The order of the levels of a potential that changes its power

In the continuum in three dimensions, H = −∇² + V(r) (ħ = 1, mass ½), with V(r) = 30r arctan(r). A level's label starts with its number of radial nodes plus one. In what order do the lowest levels come, and how short a proof does each step have?

Bounds are rounded outwards (lower ones down, upper ones up), and each staircase's heights away from the curve that it bounds, sometimes with an extra margin. Gaps between levels come from the printed numbers.

At a fixed energy ε, the reduced radial function obeys w″ = Qw, with Q = ℓ(ℓ + 1)/r² + (V − ε). By Sturm's theorem its zeros count the sector's levels below ε, and raising Q can only remove zeros. So a staircase above Q can prove that one level is below ε, and a staircase below Q that the next is above. The table lists consecutive levels from a validated integration, with the running number of states, not counting spin. It then gives the uncertified kinetic energy, the gap to the next level, between the middles of their intervals and relative to the lower one's kinetic energy, a separating ε, and the fewest steps found for the two staircases, with at most 60 each and round radii.

level | E between | states | ⟨T⟩ | gap | ε | steps
1s | 15.387 and 15.388 | 1 | 7.25 | 133% | 20 | 5 + 2
1p | 25.03 and 25.04 | 4 | 11.6 | 75% | 29 | 9 + 5
2s | 33.689 and 33.690 | 5 | 15.1 | 3.8% | – | none found
1d | 34.270 and 34.271 | 10 | 15.5 | 52% | 38 | 9 + 7
2p | 42.286 and 42.287 | 13 | 18.6 | 4.5% | – | none found
1f | 43.127 and 43.128 | 20 | 19.2 | 37% | 47 | 8 + 9
3s | 50.156 and 50.157 | 21 | 21.6 | 2.1% | – | none found
2d | 50.620 and 50.621 | 26 | 22.0 | 4.7% | – | none found
1g | 51.65 and 51.66 | 35 | 22.7 | – | – | –

Three of these pairs of staircases are written out below. On a step of height ±k², let a be k times its length. Then y = w′/w becomes k(y + k tanh a)/(k + y tanh a) for +k², and k(y − k tan a)/(k + y tan a) for −k². w starts at zero, and the last step adds a zero if it's entered with y < −k. A wall is an infinitely high step, which starts w at zero or ends the count. Each row gives the radius where a step ends, its height (proved in interval arithmetic), a, the new y and the zeros so far. The proof itself uses unrounded a and y.

For 1p < 29, Q = 2/r² − 29 + 30r arctan(r), and a staircase above Q must give at least one zero:
r | height | a | y | zeros
0.145 | wall | – | ∞ | 0
0.27 | 66.8 | 1.022 | 10.61 | 0
0.39 | 0.6 | 0.09295 | 4.706 | 0
0.73 | −11.4 | 1.148 | −0.6828 | 0
0.85 | −8.2 | 0.3436 | −1.867 | 0
1 | −3.4 | 0.2766 | −3.354 | 0
1.2 | 4 | 0.4000 | −7.149 | 0
1.7 | 24.7 | 2.485 | 5.369 | 1
∞ | wall | – | – | 1

For 2s > 29, Q = 30r arctan(r) − 29, and a staircase below Q must give at most one zero:
r | height | a | y | zeros
0.71 | −29.1 | 3.830 | 6.557 | 1
0.9 | −15.9 | 0.7576 | 1.090 | 1
1.05 | −9.3 | 0.4574 | −0.3499 | 1
1.25 | −3.5 | 0.3742 | −1.170 | 1
∞ | 4.6 | – | k ≈ 2.145 | 1

For 1d < 38, Q = 6/r² − 38 + 30r arctan(r), and a staircase above Q must give at least one zero:
r | height | a | y | zeros
0.275 | wall | – | ∞ | 0
0.44 | 43.6 | 1.089 | 8.288 | 0
0.58 | −1.5 | 0.1715 | 3.718 | 0
0.89 | −11 | 1.028 | −0.6231 | 0
1 | −8.4 | 0.3188 | −1.700 | 0
1.15 | −3.9 | 0.2962 | −3.124 | 0
1.35 | 3.1 | 0.3521 | −6.324 | 0
1.9 | 25.6 | 2.783 | 5.421 | 1
∞ | wall | – | – | 1

For 2p > 38, Q = 2/r² − 38 + 30r arctan(r), and a staircase below Q must give at most one zero:
r | height | a | y | zeros
0.185 | 21.4 | 0.8558 | 6.665 | 0
0.295 | −12.5 | 0.3889 | 2.943 | 0
0.93 | −23.2 | 3.059 | 3.523 | 1
1.1 | −14.8 | 0.6540 | 0.3372 | 1
1.25 | −8.9 | 0.4475 | −1.038 | 1
1.45 | −3.2 | 0.3578 | −2.180 | 1
∞ | 5 | – | k ≈ 2.236 | 1

For 1f < 47, Q = 12/r² − 47 + 30r arctan(r), and a staircase above Q must give at least one zero:
r | height | a | y | zeros
0.39 | wall | – | ∞ | 0
0.57 | 36.3 | 1.084 | 7.580 | 0
0.73 | −1.2 | 0.1753 | 3.319 | 0
1.05 | −10.6 | 1.042 | −0.8204 | 0
1.25 | −5.7 | 0.4775 | −2.500 | 0
1.45 | 0.8 | 0.1789 | −4.635 | 0
1.9 | 18.3 | 1.925 | 13.94 | 1
∞ | wall | – | – | 1

For 3s > 47, Q = 30r arctan(r) − 47, and a staircase below Q must give at most two zeros:
r | height | a | y | zeros
0.57 | −47.1 | 3.912 | 7.074 | 1
0.73 | −38.2 | 0.9889 | −0.8472 | 1
1.1 | −33.2 | 2.132 | 6.743 | 2
1.25 | −19.6 | 0.6641 | 1.495 | 2
1.35 | −13.4 | 0.3661 | 0.07964 | 2
1.45 | −9.3 | 0.3050 | −0.8731 | 2
1.6 | −5 | 0.3354 | −1.913 | 2
1.8 | 1.5 | 0.2449 | −2.591 | 2
∞ | 10.4 | – | k ≈ 3.225 | 2